Two-orbital bosons with pair exchange on the square bilayer at filling 1

Each site of the infinite square bilayer (one layer directly above the other) holds any number of bosons a and b, with n = n_a + n_b. A site has 4 in-plane bonds and 1 interlayer bond.
H = −Σ_in-plane K_ij − 3 Σ_interlayer K_ij + Σ u_i, with K_ij = a_i†a_j + b_i†b_j + h.c. and u = 6n(n − 1) − 2(a†² + b†²)(a² + b²).
Bound e, the lowest energy per site at mean density ⟨n⟩ = 1.

Bounds and percentage ranges are rounded outwards (lower ends down, upper ends up). Gaps and other percentages come from the printed numbers.

Anderson's bound writes H as a sum of overlapping cluster Hamiltonians h, each at least its lowest level. A chemical potential handles the density: replacing u by v = u + 0.3n shifts e by 0.3. Each h conserves N = Σ n, so small N can be diagonalized (levels at or near the minimum are rounded down, to certified floors). For the tail of large N, h is bounded by a sum of one-site floors, since ±K_ij ≤ n_i + n_j, and (a†² + b†²)(a² + b²) ≤ n² gives u ≥ −6n + 4n².
An in-plane bond has h = −K₁₂ + (1/7)(v₁ + v₂). On |b, b⟩, |a, b⟩, |a, a⟩, |b², 0⟩, |ab, 0⟩, |a², 0⟩ (symmetrized) it is [3/35, 0, 0, −2, 0, 0; 0, 3/35, 0, 0, −2, 0; 0, 0, 3/35, 0, 0, −2; −2, 0, 0, 43/35, 0, −4/7; 0, −2, 0, 0, 1.8, 0; 0, 0, −2, −4/7, 0, 43/35]. For N = 0…5 the lowest levels are 0, −0.957, −1.6489, −1.639, −1.344, −0.207. For whole n the floor is (4/7)n² − (127/70)n ≥ 2n − 6.3 on each end, so h ≥ 2N − 12.6, which is at least −0.6 from N = 6 on.
An interlayer bond has 3 times the h of an in-plane bond.
So e ≥ −0.3 + 2 × (−1.6489) + 1/2 × (−4.9467) ≥ −6.072.

Trial states bound e from above. The best Gutzwiller product of one-site states that was found has probabilities P(0), P(1), … ≈ 0.262, 0.505, 0.206, 0.026, 0.001, <0.001, … with a condensate amplitude of 0.94. From its unrounded amplitudes, on-site energy 1.8944 and hopping −6.2293 give e ≤ −4.334. Products of clusters of 2 sites, holding all the interlayer bonds, give −4.434.

In the table, a cluster's bonds first have equal weights within a class, each with its share of its ends. Then each u, n and bond gets its own weight. The chemical potential is optimized for every entry. Sectors up to the listed N (lower for a row's smaller clusters) are certified one by one, on symmetric states, which hold the lowest level by Perron–Frobenius. Gaps from the reweighted bounds to −4.434 are relative to T = 6.23, the size of the hopping energy in the cluster product.
clusters | sites | N ≤ | states in the largest sector | e ≥ (equal) | e ≥ (reweighted) | gap | seconds
bonds | 2, 2 | 18 | 670 | −6.072 | −6.072 | 26% | 1
pairs of adjacent bonds of one class + interlayer bonds | 3, 2 | 10 | 1547 | −5.625 | −5.520 | 17% | 0.9
4-rings | 4, 4 | 12 | 12660 | −5.192 | −5.156 | 12% | 5

Once averaged over the lattice's symmetries, a state has the same ⟨n⟩, ⟨u⟩ and ⟨K⟩ throughout each class, and reweighting exploits that. The optimum of the equally weighted 4-rings has these uncertified averages:
part | averages | its best share of the class's u or K
α: 4 sites of degree 2 | ⟨n⟩ = 1.00, ⟨u⟩ = 1.403 | 0.14
4 in-plane bonds α–α | ⟨K⟩ = 1.87 | 0.25
β: 4 sites of degree 2 | ⟨n⟩ = 1.00, ⟨u⟩ = 1.347 | 0.86
2 in-plane bonds β–β | ⟨K⟩ = 1.74 | 0.75
2 interlayer bonds β–β | ⟨K⟩ = 1.93 | 1.00
After reweighting, ⟨u⟩ = 1.403 on sites, ⟨K⟩ = 1.87 on in-plane bonds and ⟨K⟩ = 1.87 on interlayer bonds. Leaving the weights of n, of u or of the bonds unoptimized gives −5.156, −5.176 or −5.190. With all weights free, also making equivalent sites agree on every P(n) up to n = 4 adds nothing visible. Thus −5.156 ≤ e ≤ −4.434, and the Gutzwiller bound is too high by 1.6% to 14% of T.

With the hopping scaled by s, using reweighted pairs of adjacent bonds of one class + interlayer bonds:
s | e ≥ | Gutzwiller e ≤
1/4 | −0.830 | −0.271
1/2 | −2.308 | −1.414
3/4 | −3.897 | −2.815
5/4 | −7.169 | −5.919
3/2 | −8.842 | −7.543
2 | −12.234 | −10.863
As e is concave in s, the true hopping energy at s = 1 is at least (−12.234 + 4.434)/1 = −7.8 and at most (−4.434 + 0.83)/0.75 < −4.805.